Proving the ground-state spin of a dimer of σ-, π- and δ-bonded ions with three electrons as the crystal field varies

The cluster has eight orbitals and three electrons, with model parameters in eV:
- ion A: orbitals σ, π, π′ and δ at ε = 0, with π, π′ and δ raised by 0.5; U = 2.5, J = 0.5
- ion B: orbitals σ, π, π′ and δ at ε = −0.5, with π, π′ and δ raised by 0.5; U = 2.5, J = 0.5
Each atom has Σ εᵢnᵢ + U Σ nᵢ↑nᵢ↓, plus Kanamori's (U − 5J/2)nᵢnⱼ − 2J Sᵢ·Sⱼ + J(c†ᵢ↑c†ᵢ↓cⱼ↓cⱼ↑ + h.c.) for each pair of its orbitals. The hopping −t Σσ (c†ᵢσ cⱼσ + h.c.) has t = 2.8 for A(σ)–B(σ); t = 1.4 for A(π)–B(π) and A(π′)–B(π′); t = 0.35 for A(δ)–B(δ).

Let H(λ) be this Hamiltonian with λ eV added to the levels of A(σ) and B(σ). E(S) is the finite model's lowest energy with three electrons and total spin S. Which spin is lowest at each point of 0.5 ≤ λ ≤ 4?

Lower bounds are rounded down, intervals where the spin is proved are rounded inwards, and those that contain a crossing outwards. Percentages come from the printed intervals.

Values on a grid prove nothing in between, but each E is a minimum of functions linear in λ, and so is concave. It therefore lies above the chord through any two lower bounds, between their points, and below the straight line ⟨H(λ)⟩ of any one trial state, whose slope is that state's occupation of the raised orbitals. The lower bounds below come from verified Cholesky factorizations (the numbers of multiplets are 168 for S = 1/2 and 56 for S = 3/2; 0.2 s in all), and the lines from the lowest state at each point, rounded upwards.

λ | E(1/2) ≥ | line above E(1/2) | E(3/2) ≥ | line above E(3/2)
0.5 | −4.0278 | −5.0209 + 1.9866λ | −3.4741 | −3.974 + 1.0001λ
1.2 | −2.6430 | −4.9978 + 1.9625λ | −2.7741 | −3.974 + 1.0001λ
2 | −1.4230 | −1.9352 + 0.2562λ | −1.9741 | −3.974 + 1.0001λ
2.592 | −1.3802 | −1.4298 + 0.0192λ | −1.3821 | −3.974 + 1.0001λ
2.65 | −1.3791 | −1.4232 + 0.0167λ | −1.3241 | −3.974 + 1.0001λ
3 | −1.3750 | −1.4002 + 0.0085λ | −1.1004 | −1.1003 + 0.0001λ
4 | −1.3703 | −1.3807 + 0.0027λ | −1.1004 | −1.1003 + 0.0001λ

The lines above E(1/2) from λ = 3 and 4 meet at λ ≈ 3.362, at a height of −1.3716. The rival chord, under E(3/2), is at −1.1004 there and clears both ends too, so S = 1/2 on that whole interval. Between λ = 0.5 and 1.2, the chord under E(3/2) minus the line −5.0209 + 1.9866λ above E(1/2) goes from 0.5535 to −0.13712, which gives S = 1/2 from 0.5 up to 1.061. Between λ = 1.2 and 0.5, the chord under E(1/2) minus the line −3.974 + 1.0001λ above E(3/2) goes from 0.13088 to −0.55385, which gives S = 3/2 from 1.2 down to 1.0663. The points were chosen one at a time, each near the middle of a long stretch that was still open. Using every interval's chords and the lines from its two ends, they decide this much:

point added | proved | share of the range left open
0.5 and 4 | S = 1/2 on (0.5, 0.92) and (3.61, 4) | 77%
2 | S = 1/2 on (0.5, 1.06) and (3.38, 4); S = 3/2 on (1.26, 2.56) | 29%
3 | S = 1/2 on (0.5, 1.06) and (2.69, 4); S = 3/2 on (1.26, 2.57) | 9.1%
1.2 | S = 1/2 on (0.5, 1.063) and (2.683, 4); S = 3/2 on (1.067, 2.578) | 3.1%
2.65 | S = 1/2 on (0.5, 1.0635) and (2.5943, 4); S = 3/2 on (1.0663, 2.5906) | 0.19%
2.592 | S = 1/2 on (0.5, 1.0635) and (2.5942, 4); S = 3/2 on (1.0663, 2.5935) | 0.10%

The doublet and the quartet cross somewhere in 1.0635 ≤ λ ≤ 1.0663. At λ = 1.2 their lines' slopes are 1.9625 and 1.0001, so raising λ favours the quartet. The quartet and the doublet cross somewhere in 2.5935 ≤ λ ≤ 2.5942. At λ = 2.592 their lines' slopes are 1.0001 and 0.0192, so raising λ favours the doublet.